Sums of squares for a spin-½ chain with YXY, XZ and Z terms

Each site n ∈ ℤ has a spin ½, with Pauli matrices Xₙ, Yₙ, Zₙ, and

H = Σₙ [−YₙXₙ₊₁Yₙ₊₂ − XₙZₙ₊₁ − 0.5 Zₙ].

Bound the ground-state energy per site, e, by writing H as a constant plus squares.

Bounds are rounded outwards (lower ones down, upper ones up), but values after ≈ are rounded to the nearest. Gaps come from the printed numbers.

Term by term, e ≥ −2.5. Anticommuting terms do better: (−Y₁X₂Y₃ − X₂Z₃ − 0.5Z₂)² = 2.25, so e ≥ −1.5.

A square A†A has a nonnegative mean, and a Pauli string's lies in [−1, 1]. Write ≃ for equality once summed over translates.
A = 9 − X₃ − 3Z₃ − 3X₂Z₃ − 3X₃Z₄ − 6Y₁X₂Y₃ has A†A = 145 + 18X₂ − 18X₃ − 54Z₃ + 6Z₄ − 54X₂Z₃ − 54X₃Z₄ − 108Y₁X₂Y₃ ≃ 145 − 48Z₁ − 108X₁Z₂ − 108Y₁X₂Y₃.
The summand of H is then ≃ (1/108) A†A − 145/108 − (1/18) Z₁, so e ≥ −145/108 − 1/18 = −151/108 ≈ −1.3981.

Matrix-product states of bond dimension χ give e ≤ −1.015 (χ = 2), −1.133 (χ = 4), −1.211 (χ = 8) and −1.215 (χ = 16 to 32). The best product state found has −0.880, which puts the correlation energy at about 0.335. Gaps to −1.215 below are fractions of that.

A semidefinite program finds the best squares built from all strings, of limited length, in a window of sites, with leftover terms of H bounded by their size:

most factors | most sites spanned | window | strings | e ≥ | gap | time
1 | 1 | 4 | 13 | −2.095 | 263% | 0.01 s
1 | 1 | 12 | 37 | −2.093 | 262% | 0.02 s
2 | 2 | 4 | 40 | −1.318 | 31% | 0.02 s
2 | 2 | 10 | 112 | −1.302 | 26% | 0.3 s
2 | 3 | 6 | 100 | −1.273 | 17% | 0.2 s
3 | 3 | 4 | 112 | −1.286 | 21% | 0.1 s
3 | 3 | 6 | 208 | −1.240 | 7.5% | 2 s
2 | 3 | 10 | 184 | −1.267 | 16% | 2 s

So −1.240 ≤ e ≤ −1.215. The lower bound comes from the row (3, 3, 6), by a separate certificate that is not printed. The row (2, 3, 6) falls from −1.273 to −1.283 when the squares may not use YₙZₙ₊₂ anywhere, −1.281 without XₙXₙ₊₁, −1.281 without YₙXₙ₊₁, −1.281 without ZₙYₙ₊₁, −1.279 without YₙYₙ₊₁, −1.279 without Yₙ, −1.277 without XₙYₙ₊₁ and −1.277 without YₙZₙ₊₁. Other strings, which it uses no more than these, were not tested.

uncertified mean | best row's optimum | trial state
YₙXₙ₊₁Yₙ₊₂ | 0.745 | 0.768
XₙZₙ₊₁ | 0.376 | 0.336
Zₙ | 0.237 | 0.226